The minimal polynomial of five Pauli strings on two qubits

Each site has a spin ½ with Pauli matrices X, Y, Z, and a string is a product of these. Without writing a matrix, find the lowest eigenvalue E₀ of
  (a) H = −2Y₂ + X₁X₂ + 2Z₁X₂ + Z₁Z₂ + 2X₁Y₂
  (b) H = Y₂ − 4X₁X₂ − 3Z₁X₂ − 4Z₁Z₂ − 4X₁Y₂
  (c) H = −2Y₂ + 2X₁X₂ − Z₁X₂ − 2Z₁Z₂ + 2X₁Y₂

Bounds are rounded outwards (lower ones down, upper ones up). Percentages come from the rounded numbers as printed, and are rounded up.

(a) In H², only commuting pairs leave cross terms:
  2(−2Y₂)(2X₁Y₂) = −8X₁
  2(X₁X₂)(Z₁Z₂) = −2Y₁Y₂
  2(2Z₁X₂)(2X₁Y₂) = −8Y₁Z₂
  2(Z₁Z₂)(2X₁Y₂) = 4Y₁X₂
Multiplying on,
  H² = 14 − 8X₁ − 2Y₁Y₂ − 8Y₁Z₂ + 4Y₁X₂
  H³ = −44Y₂ + 16X₁X₂ + 44Z₁X₂ + 24Z₁Z₂ + 64X₁Y₂ − 8X₂ + 4Y₁ − 4X₁Z₂ − 8Z₁Y₂
  H⁴ = 344 − 224X₁ − 56Y₁Y₂ − 224Y₁Z₂ + 112Y₁X₂

Try H⁴ = a + bH + cH² + dH³. Four of the coefficients require
  X₁: −8c = −224
  X₂: −8d = 0
  constant: a + 14c = 344
  Y₂: −2b − 44d = 0
The only solution is a = −48, b = 0, c = 28, d = 0, and it fits every string. No lower degree works, so the eigenvalues are exactly the roots of x⁴ − 28x² + 48. The largest x² is 14 + 2√37 ≈ 26.1655, so E₀ = −√(14 + 2√37).

For comparison, take the state (unnormalized, with Z = 1 on ↑):
  (3 + 4i)|↑↑⟩ − 7|↑↓⟩ + (2 − 7i)|↓↑⟩ + (4 − 3i)|↓↓⟩ on sites 1 and 2, with ⟨Y₂⟩ = 25/38, ⟨X₁X₂⟩ = −7/38, ⟨X₁Y₂⟩ = −37/38, ⟨Z₁X₂⟩ = −25/38, ⟨Z₁Z₂⟩ = −13/38
This gives ⟨H⟩ = −2·(25/38) − 7/38 + 2·(−25/38) − 13/38 + 2·(−37/38) = −97/19 ≤ −5.1052. So −5.1153 ≤ E₀ ≤ −5.1152, and that state misses at most 0.20% of E₀.

(b) The cross terms are
  2(Y₂)(−4X₁Y₂) = −8X₁
  2(−4X₁X₂)(−4Z₁Z₂) = −32Y₁Y₂
  2(−3Z₁X₂)(−4X₁Y₂) = −24Y₁Z₂
  2(−4Z₁Z₂)(−4X₁Y₂) = 32Y₁X₂
Multiplying on,
  H² = 58 − 8X₁ − 32Y₁Y₂ − 24Y₁Z₂ + 32Y₁X₂
  H³ = 90Y₂ − 360X₁X₂ − 270Z₁X₂ − 488Z₁Z₂ − 440X₁Y₂ + 32X₂ − 32Y₁ + 96X₁Z₂ + 96Z₁Y₂
  H⁴ = 6052 − 928X₁ − 3712Y₁Y₂ − 2784Y₁Z₂ + 3712Y₁X₂

Try H⁴ = a + bH + cH² + dH³. Four of the coefficients require
  X₁: −8c = −928
  X₂: 32d = 0
  constant: a + 58c = 6052
  Y₂: b + 90d = 0
The only solution is a = −676, b = 0, c = 116, d = 0, which fits every string and gives x⁴ − 116x² + 676 = (x² − 8x − 26)(x² + 8x − 26). The factor x² + 8x − 26 first vanishes at −4 − √42 ≈ −10.48 and x² − 8x − 26 first vanishes at 4 − √42 ≈ −2.48. The lowest root is −4 − √42 ≈ −10.4807.

Dividing out that root leaves q(x) = x³ + (−4 − √42)x² + (−58 + 8√42)x − 104 + 26√42, with q(E₀) = −1344 − 128√42, and the projector on the lowest level is
  q(H)/q(E₀) = (1/4)[1 − (√42/42)Y₂ + (2√42/21)X₁X₂ + (√42/14)Z₁X₂ + (8/13 + 10√42/273)Z₁Z₂ + (5/13 + 16√42/273)X₁Y₂ − (√42/42)X₁ − (2√42/21)Y₁Y₂ − (√42/14)Y₁Z₂ + (2√42/21)Y₁X₂ + (−2/13 + 4√42/273)X₂ + (2/13 − 4√42/273)Y₁ + (−6/13 + 4√42/91)X₁Z₂ + (−6/13 + 4√42/91)Z₁Y₂].
Its trace is 4·(1/4) = 1, the number of ground states, and each coefficient in the bracket is that string's mean over them. As a check, ⟨H⟩ = −√42/42 − 4·(2√42/21) − 3·(√42/14) − 4·(8/13 + 10√42/273) − 4·(5/13 + 16√42/273) = −4 − √42.

(c) The cross terms are
  2(−2Y₂)(2X₁Y₂) = −8X₁
  2(2X₁X₂)(−2Z₁Z₂) = 8Y₁Y₂
  2(−Z₁X₂)(2X₁Y₂) = 4Y₁Z₂
  2(−2Z₁Z₂)(2X₁Y₂) = −8Y₁X₂
Multiplying on,
  H² = 17 − 8X₁ + 8Y₁Y₂ + 4Y₁Z₂ − 8Y₁X₂
  H³ = −50Y₂ + 50X₁X₂ − 25Z₁X₂ − 66Z₁Z₂ + 70X₁Y₂ − 16X₂ − 16Y₁ − 8X₁Z₂ + 8Z₁Y₂
  H⁴ = 497 − 272X₁ + 272Y₁Y₂ + 136Y₁Z₂ − 272Y₁X₂

Try H⁴ = a + bH + cH² + dH³. Four of the coefficients require
  X₁: −8c = −272
  X₂: −16d = 0
  constant: a + 17c = 497
  Y₂: −2b − 50d = 0
The only solution is a = −81, b = 0, c = 34, d = 0, which fits every string and gives x⁴ − 34x² + 81 = (x² − 4x − 9)(x² + 4x − 9). The factor x² + 4x − 9 first vanishes at −2 − √13 ≈ −5.61 and x² − 4x − 9 first vanishes at 2 − √13 ≈ −1.61. The lowest root is −2 − √13 ≈ −5.6056.

Now q(x) = x³ + (−2 − √13)x² + (−17 + 4√13)x − 18 + 9√13, with q(E₀) = −208 − 32√13, and
  q(H)/q(E₀) = (1/4)[1 + (2√13/13)Y₂ − (2√13/13)X₁X₂ + (√13/13)Z₁X₂ + (4/9 + 10√13/117)Z₁Z₂ + (−5/9 − 8√13/117)X₁Y₂ − (2√13/13)X₁ + (2√13/13)Y₁Y₂ + (√13/13)Y₁Z₂ − (2√13/13)Y₁X₂ + (4/9 − 8√13/117)X₂ + (4/9 − 8√13/117)Y₁ + (2/9 − 4√13/117)X₁Z₂ + (−2/9 + 4√13/117)Z₁Y₂].
Its trace is 4·(1/4) = 1. As a check, ⟨H⟩ = −2·(2√13/13) + 2·(−2√13/13) − √13/13 − 2·(4/9 + 10√13/117) + 2·(−5/9 − 8√13/117) = −2 − √13.